Lower bounds from smaller clusters, for charges (+3, −3, −3, +4) of masses (10, 10, 10, 1) in a plane

Four point charges move in a continuous plane, with H = Σ pᵢ²/2mᵢ + Σᵢ<ⱼ qᵢqⱼ/rᵢⱼ and ħ = 1. Particles 1 to 4 have charges +3, −3, −3, +4 and masses 10, 10, 10, 1. E is the bottom of the spectrum, at zero total momentum, with identical particles symmetric in space. Labels such as 12 name groups of particles. Bound E by splitting H.

Bounds are rounded outwards (lower ones down, upper ones up). Gaps, and percentages of them, come from the printed numbers.

If H is split into pieces, E is at least the sum of their ground energies. An attraction −g/r with kinetic energy νk²/2, where the momentum k is conjugate to the separation, has the ground energy −2g²/ν. An isolated pair has ν = 1/mᵢ + 1/mⱼ:
attracting pairs | g | ν | energy alone
12, 13 | 9 | 0.2 | −810
24, 34 | 12 | 1.1 | −261.8

Drop the repulsions (14, 23) and divide each particle's kinetic energy equally among its attractions. Rounded down, the pairs get ν₁₂ = ν₁₃ = 0.1; ν₂₄ = ν₃₄ = 0.55, so E ≥ −2[2 × 81/0.1 + 2 × 144/0.55] ≥ −4287.3. Better, particle 1 gives 0.5 to 12 and 0.5 to 13; 2 gives all to 12; 3 gives all to 13; 4 gives 0.5 to 24 and 0.5 to 34. Then ν₁₂ = ν₁₃ = 0.15; ν₂₄ = ν₃₄ = 0.5, and E ≥ −2[2 × 81/0.15 + 2 × 144/0.5] = −3312.0.

At zero total momentum p₁ can be eliminated, and any combination Σcₙpₙ with cⱼ − cᵢ = 1 (and c₁ = 0) is conjugate to the separation of i and j. A semidefinite program picks
k₁₂ = p₂ + 0.29p₃ + 0.52p₄, ν₁₂ = 0.1795
k₁₃ = 0.29p₂ + p₃ + 0.52p₄, ν₁₃ = 0.1795
k₂₄ = −0.08p₂ + 0.04p₃ + 0.92p₄, ν₂₄ = 0.587
k₃₄ = 0.04p₂ − 0.08p₃ + 0.92p₄, ν₃₄ = 0.587
To three decimals, Σνk² is 0.199p₂² + 0.199p₃² + 1.091p₄² + 0.201p₂·p₃ + 0.198p₂·p₄ + 0.198p₃·p₄, and twice the kinetic energy is 0.2p₂² + 0.2p₃² + 1.1p₄² + 0.2p₂·p₃ + 0.2p₂·p₄ + 0.2p₃·p₄. Unrounded, the latter minus the former is positive semidefinite. So E ≥ −2[2 × 81/0.1795 + 2 × 144/0.587] ≥ −2786.3.

A triple can also keep part of a repulsion. Each takes a positive part of the kinetic form, which fixes its three ν (rounded here, with their shares of the isolated values; the rest of each is spent in triples that lack that pair). Its energy is at least inf (hφ)/φ for its Hamiltonian h and any φ > 0 (Barta). Here log φ is a polynomial of 255 terms in compactified distances, and Bernstein expansions verify the infimum. With optimized shares:
123: potential −6.03/r₁₂ − 6.03/r₁₃ + 7.83/r₂₃, with ν₁₂ = 0.1278 (64%), ν₁₃ = 0.1278 (64%), ν₂₃ = 0.0528 (26%). Its pair 12 alone would have −569.0, and the triple is above −576.82.
124 (and likewise 134): potential −2.97/r₁₂ − 7.68/r₂₄ + 6/r₁₄, with ν₁₂ = 0.07083 (35%), ν₂₄ = 0.40761 (37%), ν₁₄ = 0.21098 (19%). Its pair 24 alone would have −289.4, and the triple is above −293.60.
234: potential −4.32/r₂₄ − 4.32/r₃₄ + 1.17/r₂₃, with ν₂₄ = 0.4901 (45%), ν₃₄ = 0.4901 (45%), ν₂₃ < 0.0001. Its pair 24 alone would have −76.16, and the triple is above −195.72.
So E ≥ −576.82 − 2 × 293.60 − 195.72 ≥ −1359.8.

From above, 200 correlated Gaussians give E ≤ −1180.5, in ball arithmetic. Relative to that energy:
pieces | E ≥ | gap | seconds
pairs, equal shares | −4287.3 | 263% | –
pairs, tuned shares | −3312.0 | 181% | –
pairs, mixed momenta | −2786.3 | 136% | 0.02
triples | −1359.8 | 15% | 110
Thus −1359.8 ≤ E ≤ −1180.5, from the row for triples. Triples close 89% of the gap that pairs leave.

The rest is uncertified. The triples' own trial energies add up to −1329.9, so up to about 17% of their gap comes from bounding them, and the rest from the splitting. With the repulsions dropped, the best triples would give about −2670. In the Gaussian state the repulsion is 403 (14) and 499 (23), or 56% of the pairs' gap of 1605.8. Each triple's mean in that state exceeds its bound. The last column is the loss, relative to |E|, of the best splitting without that triple and its copies.
triple | mean | excess, over all copies | loss without it
123 | −545.13 | 31.69 | 43%
124 (×2) | −240.61 | 105.98 | 36%
234 | −154.18 | 41.54 | 4.3%

The relaxations' optimal ⟨1/r⟩, beside the Gaussian state's:
pairs | coupling | pairs' optimum | triples' optimum | Gaussians
12, 13 | −9 | 201 | 120 | 128
14 | +12 | dropped | 22 | 33.6
23 | +9 | dropped | 35 | 55.4
24, 34 | −12 | 81.8 | 47 | 39.8